Stacking of close-packed layers, with J₁, J₂, J₃, J₄, J₅, K and L

An infinite stack of close-packed layers has each layer in position A, B or C, unlike the one below. Let σᵢ = +1 if the step to layer i is A→B, B→C or C→A, and −1 otherwise. The energy is the sum over i of w = −J₁σᵢ₋₁σᵢ − J₂σᵢ₋₂σᵢ − J₃σᵢ₋₃σᵢ − J₄σᵢ₋₄σᵢ − J₅σᵢ₋₅σᵢ − Kσᵢ₋₃σᵢ₋₂σᵢ₋₁σᵢ − Lσᵢ₋₅σᵢ₋₄σᵢ₋₁σᵢ. Bound the least energy per layer, E₀, over all sequences, for (J₁, J₂, J₃, J₄, J₅, K, L) = (−3, 5, −6, −1, 4, −5, −2), (−2, −1, −2, −2, −1, 2, −2) and (−1, −1, −2, −1, −2, −2, 1).

Call a layer h if its two neighbours have the same position, and c otherwise. Then σ changes sign exactly at the h layers, so the letters fix every term. A sequence is a walk v → v′ on 16 states, the last four symbols, and w(x) is the cost of appending x. For any function u, u(v′) − u(v) telescopes, so E₀ ≥ min [w + u(v′) − u(v)] over all steps. Any cycle's mean cost is an upper bound, and the best u reaches the minimum mean cycle.

For (−3, 5, −6, −1, 4, −5, −2), no step is cheaper than appending c to hchc, so E₀ ≥ 3 − 5 − 6 − 1 − 4 − 5 − 2 = −20. Let fₖ(v) = min [w + fₖ₋₁(v′)], with f₀ = 0, be the least cost of k steps from v.

v | w(c) | w(h) | f₁ | f₂ | f₃ | f₄ | f₅ | f₆
cccc | 8 | −8 | −8 | −20 | −28 | −42 | −44 | −50
ccch | 12 | −12 | −12 | −20 | −34 | −36 | −42 | −44
cchc | −8 | 8 | −8 | −22 | −22 | −30 | −44 | −46
cchh | 8 | −8 | −8 | −22 | −24 | −30 | −32 | −40
chcc | 14 | −14 | −14 | −14 | −22 | −36 | −38 | −44
chch | 6 | −6 | −6 | −18 | −32 | −34 | −40 | −50
chhc | −14 | 14 | −14 | −16 | −24 | −36 | −44 | −58
chhh | 14 | −14 | −14 | −16 | −22 | −24 | −32 | −44
hccc | 12 | −12 | −12 | −24 | −32 | −46 | −48 | −54
hcch | 0 | 0 | 0 | −8 | −22 | −24 | −30 | −44
hchc | −20 | 20 | −20 | −34 | −34 | −42 | −56 | −58
hchh | 12 | −12 | −12 | −26 | −28 | −34 | −36 | −44
hhcc | 2 | −2 | −2 | −10 | −22 | −30 | −44 | −46
hhch | 10 | −10 | −10 | −22 | −36 | −38 | −44 | −46
hhhc | −10 | 10 | −10 | −12 | −20 | −32 | −40 | −54
hhhh | 2 | −2 | −2 | −8 | −10 | −18 | −30 | −38

Cutting the walk into free pieces of k steps gives E₀ ≥ min fₖ/k = −20, −17, −12, −23/2, −56/5, −29/3. Karp's algorithm finds the cycle (ccchhhh) = 7H, which gives E₀ ≤ −52/7, leaving gaps of 62%, 47%, 22%, 20%, 18%, 11%. Gaps are relative to the full range of the energy per layer, from the minimum to the maximum mean cycle, 143/7. Take u = min [fₖ + (52/7)k] over k = 0 to 6. Then no excess Δ = w + u(v′) − u(v) + 52/7 is negative:

v | u | Δ(c) | Δ(h)
cccc | −86/7 | 108/7 | 0
ccch | −82/7 | 24 | 0
cchc | −50/7 | 0 | 90/7
cchh | −50/7 | 64/7 | 0
chcc | −46/7 | 82/7 | 0
chch | −68/7 | 4 | 0
chhc | −94/7 | 0 | 148/7
chhh | −46/7 | 130/7 | 0
hccc | −114/7 | 164/7 | 0
hcch | 0 | 2/7 | 2/7
hchc | −134/7 | 0 | 258/7
hchh | −78/7 | 120/7 | 0
hhcc | −48/7 | 0 | 86/7
hhch | −96/7 | 12 | 0
hhhc | −66/7 | 0 | 92/7
hhhh | 0 | 0 | 38/7

Δ vanishes along hhhh → hhhc → hhcc → hccc → ccch → cchh → chhh → hhhh, which repeats (ccchhhh), the polytype 7H with layers ABCABAB, so E₀ = (J₁ − 3J₂ + J₃ + J₄ − 3J₅ + K + 5L)/7 = −52/7. No other cycle ties. A cheapest fault, …(ccchhhh) h (ccchhhh)…, pays 38/7 on hhhh → hhhh. Now vary J₅ alone. As E₀ is concave, certificates at the crossings and limits (not shown) prove the whole table.

a ground state | E₀ | range
(h) = 2H | J₅ − 6 | J₅ ≤ −1
(cchhhh) = 18R | (J₅ − 20)/3 | −1 ≤ J₅ ≤ 1
(cch) = 6H | (−18 − J₅)/3 | 1 ≤ J₅ ≤ 3
(ccchhhh) = 7H | (−40 − 3J₅)/7 | 3 ≤ J₅ ≤ 36/5
(ccchh) = 5H | (−8 − 5J₅)/5 | J₅ ≥ 36/5

For (−2, −1, −2, −2, −1, 2, −2), no step is cheaper than appending h to cchh, so E₀ ≥ −2 + 1 − 2 − 2 − 1 − 2 − 2 = −10.

v | w(c) | w(h) | f₁ | f₂ | f₃ | f₄ | f₅ | f₆ | f₇ | f₈ | f₉
cccc | 8 | −8 | −8 | −12 | −14 | −18 | −20 | −24 | −26 | −28 | −30
ccch | −4 | 4 | −4 | −6 | −10 | −12 | −16 | −18 | −20 | −22 | −24
cchc | 2 | −2 | −2 | −4 | −8 | −12 | −14 | −16 | −18 | −20 | −22
cchh | 10 | −10 | −10 | −14 | −16 | −18 | −20 | −22 | −24 | −26 | −28
chcc | 2 | −2 | −2 | −8 | −10 | −12 | −16 | −20 | −22 | −24 | −26
chch | 2 | −2 | −2 | −6 | −10 | −12 | −14 | −16 | −18 | −20 | −22
chhc | 8 | −8 | −8 | −12 | −12 | −14 | −20 | −22 | −24 | −28 | −32
chhh | 4 | −4 | −4 | −6 | −8 | −10 | −12 | −14 | −16 | −18 | −20
hccc | 2 | −2 | −2 | −6 | −10 | −12 | −16 | −18 | −22 | −24 | −26
hcch | −6 | 6 | −6 | −8 | −10 | −14 | −18 | −20 | −22 | −24 | −26
hchc | 0 | 0 | 0 | −2 | −8 | −10 | −12 | −16 | −20 | −22 | −24
hchh | 4 | −4 | −4 | −8 | −10 | −12 | −14 | −16 | −18 | −20 | −24
hhcc | 0 | 0 | 0 | −6 | −8 | −10 | −14 | −18 | −20 | −22 | −24
hhch | −4 | 4 | −4 | −4 | −6 | −12 | −14 | −16 | −20 | −24 | −26
hhhc | 2 | −2 | −2 | −6 | −6 | −8 | −14 | −16 | −18 | −22 | −26
hhhh | 2 | −2 | −2 | −4 | −6 | −8 | −10 | −12 | −14 | −16 | −20

So E₀ ≥ min fₖ/k = −10, −7, −16/3, −9/2, −4, −4, −26/7, −7/2, −32/9. Karp's algorithm finds the cycle (cchchhch) = 8H, which gives E₀ ≤ −5/2, leaving gaps of 71%, 43%, 27%, 19%, 14%, 14%, 12%, 9.5%, 10%. Gaps are relative to the full range, 21/2. Take u = min [fₖ + (5/2)k] over k = 0 to 9. Then no excess Δ = w + u(v′) − u(v) + 5/2 is negative:

v | u | Δ(c) | Δ(h)
cccc | −9 | 21/2 | 0
ccch | −7/2 | 0 | 1
cchc | −2 | 3/2 | 0
cchh | −9 | 12 | 0
chcc | −5 | 5 | 0
chch | −5/2 | 9/2 | 0
chhc | −19/2 | 17 | 0
chhh | −3/2 | 9/2 | 0
hccc | −9/2 | 0 | 3/2
hcch | −11/2 | 0 | 5
hchc | −5/2 | 0 | 5/2
hchh | −3 | 0 | 0
hhcc | −3 | 1 | 0
hhch | −4 | 0 | 15/2
hhhc | −7/2 | 5 | 0
hhhh | 0 | 1 | 1/2

Δ vanishes along hhch → hchc → chcc → hcch → cchc → chch → hchh → chhc → hhch, which repeats (cchchhch), the polytype 8H with layers ABCACBCB, so E₀ = (J₂ + 2L)/2 = −5/2. No other cycle ties. A cheapest fault, …(cchchhch) cchchhhhch (cchchhch)…, pays 1 on hhhh → hhhc. Now vary J₄ alone.

a ground state | E₀ | range
(ccch) = 8H | (3 + 2J₄)/2 | J₄ ≤ −53/12
(ccchchhhhch) = 33R | (5J₄ − 10)/11 | −53/12 ≤ J₄ ≤ −30/7
(cchchhhhch) = 10H | (J₄ − 10)/5 | −30/7 ≤ J₄ ≤ −5/2
(cchchhch) = 8H | −5/2 | −5/2 ≤ J₄ ≤ −3/2
(h) = 2H | −4 − J₄ | J₄ ≥ −3/2

For (−1, −1, −2, −1, −2, −2, 1), no step is cheaper than appending h to cccc, so E₀ ≥ −1 − 1 − 2 − 1 − 2 − 2 + 1 = −8.

v | w(c) | w(h) | f₁ | f₂ | f₃ | f₄
cccc | 8 | −8 | −8 | −12 | −18 | −20
ccch | −4 | 4 | −4 | −10 | −12 | −14
cchc | −6 | 6 | −6 | −8 | −10 | −14
cchh | 2 | −2 | −2 | −6 | −8 | −16
chcc | 2 | −2 | −2 | −4 | −8 | −14
chch | 2 | −2 | −2 | −2 | −6 | −10
chhc | 0 | 0 | 0 | −8 | −10 | −12
chhh | −4 | 4 | −4 | −6 | −14 | −16
hccc | 6 | −6 | −6 | −10 | −16 | −18
hcch | 2 | −2 | −2 | −4 | −8 | −10
hchc | 0 | 0 | 0 | −2 | −4 | −8
hchh | 0 | 0 | 0 | −4 | −8 | −14
hhcc | 8 | −8 | −8 | −10 | −12 | −16
hhch | 0 | 0 | 0 | 0 | −4 | −8
hhhc | −2 | 2 | −2 | −10 | −12 | −14
hhhh | 2 | −2 | −2 | −4 | −8 | −10

So E₀ ≥ min fₖ/k = −8, −6, −6, −5. Karp's algorithm finds the cycle (cchhh) = 10H, which gives E₀ ≤ −18/5, leaving gaps of 38%, 21%, 21%, 12%. Gaps are relative to the full range, 58/5. Take u = min [fₖ + (18/5)k] over k = 0 to 4. Then no excess Δ = w + u(v′) − u(v) + 18/5 is negative:

v | u | Δ(c) | Δ(h)
cccc | −36/5 | 58/5 | 0
ccch | −14/5 | 0 | 44/5
cchc | −12/5 | 0 | 12
cchh | −8/5 | 32/5 | 0
chcc | 0 | 2/5 | 8/5
chch | 0 | 28/5 | 8/5
chhc | −4/5 | 0 | 22/5
chhh | −16/5 | 0 | 54/5
hccc | −26/5 | 38/5 | 0
hcch | 0 | 16/5 | 0
hchc | 0 | 18/5 | 18/5
hchh | 0 | 14/5 | 2/5
hhcc | −22/5 | 54/5 | 0
hhch | 0 | 18/5 | 18/5
hhhc | −14/5 | 0 | 42/5
hhhh | 0 | 14/5 | 8/5

Δ vanishes along chhh → hhhc → hhcc → hcch → cchh → chhh, which repeats (cchhh), the polytype 10H with layers ABCACACBAB, so E₀ = (J₁ − J₂ + J₃ − J₄ + 5J₅ + 3K − L)/5 = −18/5. No other cycle ties. A cheapest fault, …(cchhh) cchcchhh (cchhh)…, pays 16/5 on hcch → cchc and 8/5 on chcc → hcch, or 24/5 in all. Now vary K alone.

a ground state | E₀ | range
(cchh) = 12R | K | K ≤ −6
(cchhh) = 10H | (3K − 12)/5 | −6 ≤ K ≤ −11/6
(ccch) = 8H | −7/2 | −11/6 ≤ K ≤ −1/2
(h) = 2H | −4 − K | K ≥ −1/2